Free energy of the Blume–Emery–Griffiths model on the square lattice

The infinite square lattice has a site at each integer (x,y). Bonds join sites that differ by (1,0) or (0,1). Each site has a spin σ = +1, 0 or −1. The Boltzmann weight has a factor (2/3)^(σᵢσⱼ) · 3^(σᵢ²σⱼ²) for each bond and 2^(σᵢ²) for each site. Bound κ = lim Z^(1/N), where Z sums these weights on a rectangle of N sites with free boundaries. The free energy per site is −kT ln κ.

Bounds are rounded outwards (lower ones down, upper ones up), and the gaps between them come from the printed numbers.

Let λₙ and μₙ be the growth factors of Z per row on an open strip and on a cylinder, with rows of n sites. Building Z column by column instead uses a matrix S that is symmetric, because the weights are mirror symmetric. Rayleigh's principle for S, with half of a strip as trial vector, gives κ^(n−m) ≥ λₙ/λₘ for odd m < n, and tr Sⁿ gives κⁿ ≤ μₙ for even n (Calkin–Wilf).

Each growth factor is the top eigenvalue of a transfer matrix T. Rows equivalent under spatial symmetry or exchanging + with − form one class. Entry (i, j) sums the weights of all rows of class j that can follow one of class i.

Strip of 1, on +, 0: T = [13 1; 4 1], so λ₁ = 7 + 2√10 ≈ 13.325.
Strip of 2, on ++, +0, +−, 00: 2T = [388 52 648 2; 104 34 234 2; 288 52 873 2; 32 16 72 2] maps (48, 16, 54, 5) to (54458, 18182, 61808, 5690), so 54458/48 ≤ 2λ₂ ≤ 61808/54. Numerically, λ₂ ≈ 570.96.
Cylinder of 2, joined both ways round, on ++, +0, +−, 00: 4T = [1552 104 5832 4; 416 68 2106 4; 1152 104 7857 4; 128 32 648 4] maps (37, 13, 46, 4) to (327064, 113168, 405414, 34976), so 113168/13 ≤ 4μ₂ ≤ 327064/37. Numerically, μ₂ ≈ 2204.0.
Cylinder of 3, on +++, ++0, ++−, +00, +0−, 000: 2T = [12688 1164 113724 78 1944 2; 3104 596 39042 60 1116 2; 7488 964 140049 78 2394 2; 832 240 12636 42 540 2; 2304 496 43092 60 1341 2; 256 96 3888 24 216 2] maps (148, 50, 174, 16, 54, 5) to (21830234, 7343734, 25655484, 2363642, 7937184, 731258), so 731258/5 ≤ 2μ₃ ≤ 2363642/16. Numerically, μ₃ ≈ 73722.

Each eigenvalue lies between a Rayleigh quotient and the largest ratio (Tv)ᵢ/vᵢ of a positive vector (Collatz–Wielandt), and what follows uses those enclosures unrounded, or the exact values. The table takes the best m, and gives the least gap so far in ln κ over the estimated entropy, Δ ≈ 0.42 per site.
n | m | κ ≥ | κ ≤ | gap/Δ | time
2 | 1 | 42.8501 | 46.9467 | 22% | <0.01 s
3 | 1 | 43.2229 | – | 20% | <0.01 s
4 | 3 | 43.6689 | 44.3448 | 3.7% | <0.01 s
5 | 3 | 43.6815 | – | 3.6% | <0.01 s
6 | 5 | 43.7054 | 43.9474 | 1.3% | 0.01 s
7 | 5 | 43.7082 | – | 1.3% | <0.01 s
8 | 7 | 43.7138 | 43.8240 | 0.60% | 0.08 s
9 | 7 | 43.7146 | – | 0.60% | 0.09 s
10 | 9 | 43.7163 | 43.7730 | 0.31% | 0.9 s
11 | 9 | 43.7165 | – | 0.31% | 0.7 s
12 | 11 | 43.7171 | 43.7486 | 0.17% | 10 s

Parity matters here: μ₃^(1/3) = 41.931 is below κ. The trial vector may also weight the states +, 0, − along each side of the strip: (3, 1, 3) lifts √(λ₃/λ₁) from 43.2229 to 43.4985.

Altogether 3.77773 ≤ ln κ ≤ 3.77846. With all weights raised to the powers 1 ∓ 0.1, μ₁₂ gives κ ≤ 31.4585 and κ ≤ 61.5251. As ln κ is convex in that power, chords to κ ≥ 43.7171 bound its slope, the mean log weight per site: 3.29 ≤ ⟨ln w⟩ ≤ 3.42. So the entropy has 0.35 ≤ ln κ − ⟨ln w⟩ ≤ 0.49.